⁵¹V in the f7/2–p3/2–f5/2–p1/2 shell model with a contact force

⁵¹V is modelled as three protons outside an inert ⁴⁸Ca core, in the finite basis of the orbits 0f7/2, 1p3/2, 0f5/2 and 1p1/2 at ε = 0, 3.5, 4.7 and 6 MeV. They interact only through the contact force −C b³ δ(r₁ − r₂), for oscillator orbitals of length b, with C = 60 MeV. Bound the ground-state energy E, the lowest of 145 levels.

Bounds are rounded outwards (lower ones down, upper ones up). Gaps come from the printed numbers.

Some diagonal elements of the interaction V, in MeV:
f7/2–f7/2, J = 0, 2, 4, 6: −2.92, −0.69, −0.34, −0.17
f7/2–p3/2, J = 2…5: −0.84, 0, −0.26, 0
f7/2–f5/2, J = 1…6: 0, −0.17, 0, −0.38, 0, −1.02
p3/2–p3/2, J = 0, 2: −2.16, −0.43
p3/2–f5/2, J = 1…4: 0, −0.14, 0, −0.47
f5/2–f5/2, J = 0, 2, 4: −2.19, −0.50, −0.21
Between J = 0 pairs in f7/2, p3/2, f5/2, p1/2, V ≈ [−2.92, −1.16, −2.53, −0.82; −1.16, −2.16, −1.01, −1.53; −2.53, −1.01, −2.19, −0.71; −0.82, −1.53, −0.71, −1.08].

Average over all determinants of (f7/2)³. Pair counts times means of the unrounded V are 3·(−0.417) for f7/2–f7/2. With Σε = 0, this centroid gives E ≤ −1.25.

H is the sum over 3 pairs of V + (ε₁ + ε₂)/2, whose lowest eigenvalues are at least −4.497 (J = 0), −1.096 (J = 2), −0.495 (J = 4) and −0.279 (J = 6). So E ≥ 3·(−4.497) ≥ −13.50. By Sasaki's bound one pair state holds at most (3 − 1)/2 = one pair, so filling the multiplets gives E ≥ 1·(−4.497) + 2·(−1.096) ≥ −6.69.

Minimizing ⟨H⟩ over two-body density matrices that obey necessary conditions gives a lower bound. Coupled to good angular momentum, the matrix has 94 entries. D, Q and G require ⟨O†O⟩ ≥ 0 for O = aa, a†a† and a†a, and T1 and T2 require ⟨O†O + OO†⟩ ≥ 0 for a†a†a† and a†a†a, in blocks labelled by the rank of O. Where a row's optimum clearly violates a block not yet imposed, one is named.
conditions | blocks, largest size | E ≥ | gap | violated eigenvalue | time
D | 7, 8 | −13.50 | 400% | G(1): −0.29 | 40 ms
DQ | 14, 8 | −13.50 | 400% | G(1): −0.29 | 60 ms
DG | 15, 13 | −5.70 | 82% | – | 0.2 s
DQG | 22, 13 | −5.70 | 82% | – | 0.1 s
+T1 | 31, 28 | −5.70 | 82% | – | 0.4 s
+T2 | 41, 89 | −5.68 | 81% | – | 3 s
From above, Hartree–Fock (0.1 s) gives −1.90 and diagonalization (145 states, 20 ms) gives −3.70. So −5.68 ≤ E ≤ −3.70 MeV, with the lower bound from the +T2 row, whose own certificate isn't printed. Gaps to that upper bound are shares of 2.45 MeV, the trial state's gain below the centroid.

In the trial state, the DQG certificate's squares make up its gap of 2.00 MeV (G 100%, D under 1%). Of its 8 G blocks, these matter most. Listed, from unrounded values, are the lowest eigenvalue at the DQ optimum, the MeV lost if the block is dropped, its squares' value in the trial state, and the main transitions in its leading square.
block | eigenvalue | loss | value | transitions
(1) | −0.29 | 0.44 | 0.79 | 45% f5/2→f7/2, 14% p1/2→p3/2, 10% p3/2→f5/2
(3) | −0.29 | 0.25 | 0.70 | 39% f5/2→f7/2, 16% p1/2→f5/2, 8% p1/2→f7/2
(5) | −0.29 | 0.23 | 0.42 | 59% f5/2→f5/2, 28% f7/2→f7/2, 7% p3/2→f7/2
(2) | −0.12 | 0.0057 | 0.05 | 20% p3/2→f7/2, 20% f5/2→f7/2, 17% p3/2→f5/2

The orbits' occupations (uncertified), and the number of pairs in the fullest J = 0 state, with I the total spin:
optimum | f7/2 | p3/2 | f5/2 | p1/2 | pairs | ⟨I²⟩
DQ | 2.29 | 0.23 | 0.41 | 0.07 | 3.00 | −40.6
DQG | 2.72 | 0.09 | 0.17 | 0.02 | 1.34 | 0.0
+T1 | 2.72 | 0.09 | 0.17 | 0.02 | 1.34 | 0.0
+T2 | 2.72 | 0.09 | 0.17 | 0.02 | 1.34 | 0.009
Hartree–Fock | 3.00 | 0.001 | 0.003 | 0 | 0.25 | 14.9
diagonalization | 2.83 | 0.05 | 0.10 | 0.01 | 0.77 | 15.8
The +T2 optimum is still no state, as an odd number of nucleons has ⟨I²⟩ ≥ 3/4.

Neighbouring nuclei, with the same H, have these two lower bounds and upper bound:
nucleus | DQG | +T2 | E ≤
⁵⁰Ti | −3.84 | −3.84 | −3.83
⁵¹V | −5.70 | −5.68 | −3.70
⁵²Cr | −7.52 | −7.47 | −7.44
⁵³Mn | −9.29 | −9.19 | −7.15
Removing a proton from ⁵¹V changes E by −0.14 to 1.85 MeV. E(⁵⁰Ti) + E(⁵²Cr) − 2E(⁵¹V) is between −3.91 and 0.09, which leaves its sign open.